The ground-state spin of Fe₈ as a sulfide-bridged singly bridged double cubane

Sites 1, 2, 3, 6, 7, 8 are Fe³⁺ (s = 5/2); sites 4, 5 are Fe²⁺ (s = 2). H = Σ J Sᵢ·Sⱼ over 13 bonds (model values, cm⁻¹):
J = 300 on 1–2, 1–3, 2–3, 6–7, 6–8, 7–8
J = 100 on 1–4, 2–4, 3–4, 5–6, 5–7, 5–8
J = 50 on 4–5
Without diagonalizing, which total spin from 0 to 19 has the least energy E(S)? M is the total Sᶻ.

Bounds are rounded outwards (lower ones down, upper ones up). Differences and the percentage come from the printed bounds.

Lieb–Mattis fails on the loop 1–2–3–1, with its 3 antiferromagnetic bonds. A best collinear state turns 2, 3, 5, 6 down and frustrates 1–4, 2–3, 5–6, 7–8, for an energy −14450 + 2×4750 = −4950 and |M| = 0.

S(A) sums the spins on the sites A, and a ⊗ b → c gives the sizes of two spins and of their sum. In a coupled state Sᵢ acts as gᵢS(A) (projection theorem), with g = 1 at first. Joining A to B adds the energy K times the product S(A)·S(B), where K = Σ J gᵢgⱼ over the bonds between them:
  S₁ with S₂, 5/2 ⊗ 5/2 → 3: product (12 − 8.75 − 8.75)/2 = −2.75, K = 300, energy −825; g scales by 1/2 and 1/2.
  S₆ with S₇, 5/2 ⊗ 5/2 → 3: product (12 − 8.75 − 8.75)/2 = −2.75, K = 300, energy −825; g scales by 1/2 and 1/2.
  S(1,2) with S₃, 3 ⊗ 5/2 → 1/2: product (0.75 − 12 − 8.75)/2 = −10, K = 2×300×(1/2) = 300, energy −3000; g scales by (12 − 10)/0.75 = 8/3 and −5/3.
  S(6,7) with S₈, 3 ⊗ 5/2 → 1/2: product (0.75 − 12 − 8.75)/2 = −10, K = 2×300×(1/2) = 300, energy −3000; g scales by (12 − 10)/0.75 = 8/3 and −5/3.
  S₅ with S(6,7,8), 2 ⊗ 1/2 → 3/2: product (3.75 − 6 − 0.75)/2 = −1.5, K = 2×100×(4/3) + 100×(−5/3) = 100, energy −150; g scales by (6 − 1.5)/3.75 = 6/5 and −1/5.
  S₄ with S(5,6,7,8), 2 ⊗ 3/2 → 1/2: product (0.75 − 6 − 3.75)/2 = −4.5, K = 50×(6/5) = 60, energy −270; g scales by (6 − 4.5)/0.75 = 2 and −1.
  S(1,2,3) with S(4…8), 1/2 ⊗ 1/2 → 0: product (0 − 0.75 − 0.75)/2 = −0.75, K = 2×100×(4/3)×2 + 100×(−5/3)×2 = 200, energy −150.
So min E ≤ −2×825 − 2×3000 − 2×150 − 270 = −8220, with S = 0. A matrix-product state certifies E(0) ≤ −8221.2. Any sector with a lower bound above that is out.

Split H − 250M into solvable pieces, whose minima add up to a lower bound. M′ is a piece's own M:
  50 S₄·S₅ − 100M′ is least at 2 ⊗ 2 → 1: 50×(−5) − 100×1 = −350
  100 S(1,2,3)² − 100M′ is least at spin 1/2: 100×0.75 − 100×(1/2) = 25; likewise S(6,7,8)²
  50 S(1,2,3,4)² − 150M′ is least at spin 1/2: 50×0.75 − 150×(1/2) = −37.5; likewise S(5,6,7,8)²
Bonds in several pieces get their full J: 200 + 100 = 300 on 1–2 (and bonds equivalent by symmetry). The pieces' fields total 150 + 100 = 250 on every site. Subtract the squares' s(s+1) terms, 8475. The sum is −350 + 2×25 − 2×37.5 − 8475 = −8850, so at M = S, E(S) ≥ −8850 + 250S. That reaches −8221.2 at S ≈ 2.52, and excludes S ≥ 3.

A moment bound minimizes ⟨H⟩ requiring only ⟨O†O⟩ ≥ 0 for spin polynomials O of a given degree (at degree 3, scalars and vectors on connected sites), and that S² acts as S(S+1) in the moments used. Optimality adds two facts about a sector's lowest state: ⟨[H, Sᵢ·Sⱼ×Sₖ]⟩ = 0, and ⟨[O, [H, O]]⟩ ≥ 0 for O = Σ c Sᵢ·Sⱼ. Certified bounds on E(S) (costs are for S = 0), with a dash where one wasn't run:
S | multiplets | degree 1 (5 moments, <0.1 s) ≥ | degree 2 (37, <0.1 s) ≥ | + optimality (37, <0.1 s) ≥ | + degree 3 (111, 0.5 s) ≥ | trial ≤
0 | 2085 | −8375.1 | −8224.2 | −8224.2 | −8223.6 | −8221.2
1 | 6005 | −8310.8 | −8170.6 | −8170.4 | −8166.0 | −8160.8
2 | 9225 | −8182.2 | −8062.1 | – | – | –
The spins not listed are already excluded.

Degree 1 removes S = 2; degree 2 removes S = 1. E(0) is enclosed to 2.4 cm⁻¹ (0.029% of 8221.2). So the ground state has S = 0, as the collinear state suggests. The lowest level of another spin lies between −8166 + 8221.2 = 55.2 and −8160.8 + 8223.6 = 62.8 cm⁻¹ higher.

Uncertified, symmetrized ⟨Sᵢ·Sⱼ⟩ at S = 0 in the last relaxation (trial state in brackets), for one bond of each symmetry class: −4.28 (−4.25) on 1–2, −0.42 (−0.50) on 1–4, −5.55 (−5.45) on 4–5.